A local energy with a node for a Morse-like well

(a) A particle on the line has H = −d²/dx² + V with V = e^(−3x) − 10e^(−x) (ħ²/2m = 1). E₀ < E₁ < … are its levels. Bound the excited level E₁.
(b) As in (a), with V = 2e^(−3x) − 10e^(−x).
(c) As in (a), with V = 4e^(−3x) − 10e^(−x).

Bounds are rounded outwards (lower ones down, upper ones up). Gaps and percentages come from the rounded numbers as printed.

(a) Put y = e^(−x) > 0, so that y′ = −y and V = y³ − 10y.

Let ξ = P exp(−∫W dx) have one node. States that vanish at ξ's node form a subspace of codimension one, on which Barta's argument works on each side, so E₁ ≥ inf U with U = Hξ/ξ = V + W′ − W² + (2WP′ − P″)/P. W is chosen to cancel the pole, and primes mean d/dx.

Take P = y − 5/4 and W = 2 − 2y. Then
  2WP′ − P″ = 4y² − 5y = 4y(y − 5/4)
  V + W′ − W² = y³ − 4y² − 4
  U = y³ − 4y² + 4y − 4
  U + 4 = y³ − 4y² + 4y = y(y − 2)² ≥ 0
so E₁ ≥ −4.

Upper bound. The eigenvalues of H on any two-dimensional subspace, its Ritz values, lie above E₀ and E₁ in turn. Take φ = y^(7/3) e^(−7y/3) and the orthogonal χ = (y − 1)φ. Matrix elements are taken as (g, Hh) = ∫(g′h′ + Vgh). Averaging over the normalized φ², ⟨yⁿ⁺¹⟩/⟨yⁿ⟩ = (3n + 14)/14, so ⟨y⟩ = 1, ⟨y²⟩ = 17/14, ⟨y³⟩ = 85/49, ⟨y⁴⟩ = 1955/686 and ⟨y⁵⟩ = 25415/4802. Then
  (φ, Hφ) = ⟨y³ + 49y²/9 − 188y/9 + 49/9⟩ = 85/49 + 119/18 − 188/9 + 49/9 = −2087/294
  (φ, Hχ) = ⟨y⁴ + 40y³/9 − 86y²/3 + 86y/3 − 49/9⟩ = 1955/686 + 3400/441 − 731/21 + 86/3 − 49/9 = −705/686
  (χ, Hχ) = ⟨y⁵ + 31y⁴/9 − 319y³/9 + 63y² − 328y/9 + 49/9⟩ = 25415/4802 + 60605/6174 − 27115/441 + 153/2 − 328/9 + 49/9 = −4209/4802
  ‖χ‖² = ⟨y² − 2y + 1⟩ = 17/14 − 2 + 1 = 3/14
The Ritz values solve (E + 2087/294)(E + 1403/343) = 165675/33614, so E₀ ≤ −23027/4116 − √((6191/4116)² + 165675/33614) < −8.27 and E₁ ≤ −23027/4116 + √((6191/4116)² + 165675/33614) < −2.91.

So −4.00 ≤ E₁ ≤ −2.91, a gap of 20% of the spacing E₁ − E₀ (5.34). Numerically (uncertified) E₁ ≈ −2.966. On the same scale the lower bound misses it by 19%, and the upper by 1.0%.

(b) Put y = e^(−x) > 0, so that y′ = −y and V = 2y³ − 10y.

Take P = y − 5/6 and W = 13/9 − 7y/3. Then
  2WP′ − P″ = 14y²/3 − 35y/9 = (14y/3)(y − 5/6)
  V + W′ − W² = 2y³ − 49y²/9 − 25y/27 − 169/81
  U = 2y³ − 49y²/9 + 101y/27 − 169/81
  U + 169/81 = 2y³ − 49y²/9 + 101y/27 = 2y(y − 49/36)² + 23y/648 ≥ 0
so E₁ ≥ −169/81 > −2.087.

Upper bound. Take φ = y^(3/2) e^(−5y/2) and the orthogonal χ = (y − 3/5)φ. Averaging over the normalized φ², ⟨yⁿ⁺¹⟩/⟨yⁿ⟩ = (n + 3)/5, so ⟨y⟩ = 3/5, ⟨y²⟩ = 12/25, ⟨y³⟩ = 12/25, ⟨y⁴⟩ = 72/125 and ⟨y⁵⟩ = 504/625. Then
  (φ, Hφ) = ⟨2y³ + 25y²/4 − 35y/2 + 9/4⟩ = 24/25 + 3 − 21/2 + 9/4 = −429/100
  (φ, Hχ) = ⟨2y⁴ + 101y³/20 − 95y²/4 + 57y/4 − 27/20⟩ = 144/125 + 303/125 − 57/5 + 171/20 − 27/20 = −78/125
  (χ, Hχ) = ⟨2y⁵ + 77y⁴/20 − 732y³/25 + 65y²/2 − 54y/5 + 81/100⟩ = 1008/625 + 1386/625 − 8784/625 + 78/5 − 162/25 + 81/100 = −147/500
  ‖χ‖² = ⟨y² − 6y/5 + 9/25⟩ = 12/25 − 18/25 + 9/25 = 3/25
The Ritz values solve (E + 429/100)(E + 49/20) = 2028/625, so E₀ ≤ −337/100 − √((23/25)² + 2028/625) < −5.392 and E₁ ≤ −337/100 + √((23/25)² + 2028/625) < −1.347.

So −2.087 ≤ E₁ ≤ −1.347, a gap of 18% of the spacing E₁ − E₀ (4.02). Numerically (uncertified) E₁ ≈ −1.3963. On the same scale the lower bound misses it by 17%, and the upper by 1.2%.

(c) Put y = e^(−x) > 0, so that y′ = −y and V = 4y³ − 10y.

Take P = y − 3/5 and W = 1 − 5y/2. Then
  2WP′ − P″ = 5y² − 3y = 5y(y − 3/5)
  V + W′ − W² = 4y³ − 25y²/4 − 5y/2 − 1
  U = 4y³ − 25y²/4 + 5y/2 − 1
  U + 1 = 4y³ − 25y²/4 + 5y/2 = 4y(y − 25/32)² + 15y/256 ≥ 0
so E₁ ≥ −1.

Upper bound. Take φ = y e^(−10y/3) and the orthogonal χ = (y − 3/10)φ. Averaging over the normalized φ², ⟨yⁿ⁺¹⟩/⟨yⁿ⟩ = 3(n + 2)/20, so ⟨y⟩ = 3/10, ⟨y²⟩ = 27/200, ⟨y³⟩ = 81/1000, ⟨y⁴⟩ = 243/4000 and ⟨y⁵⟩ = 2187/40000. Then
  (φ, Hφ) = ⟨4y³ + 100y²/9 − 50y/3 + 1⟩ = 81/250 + 3/2 − 5 + 1 = −272/125
  (φ, Hχ) = ⟨4y⁴ + 446y³/45 − 70y²/3 + 7y − 3/10⟩ = 243/1000 + 2007/2500 − 63/20 + 21/10 − 3/10 = −1521/5000
  (χ, Hχ) = ⟨4y⁵ + 392y⁴/45 − 741y³/25 + 17y² − 27y/10 + 9/100⟩ = 2187/10000 + 1323/2500 − 60021/25000 + 459/200 − 81/100 + 9/100 = −3897/50000
  ‖χ‖² = ⟨y² − 3y/5 + 9/100⟩ = 27/200 − 9/50 + 9/100 = 9/200
The Ritz values solve (E + 272/125)(E + 433/250) = 257049/125000, so E₀ ≤ −977/500 − √((111/500)² + 257049/125000) < −3.40 and E₁ ≤ −977/500 + √((111/500)² + 257049/125000) < −0.50.

So −1.00 ≤ E₁ ≤ −0.50, a gap of 17% of the spacing E₁ − E₀ (2.93). Numerically (uncertified) E₁ ≈ −0.536. On the same scale the lower bound misses it by 16%, and the upper by 1.2%.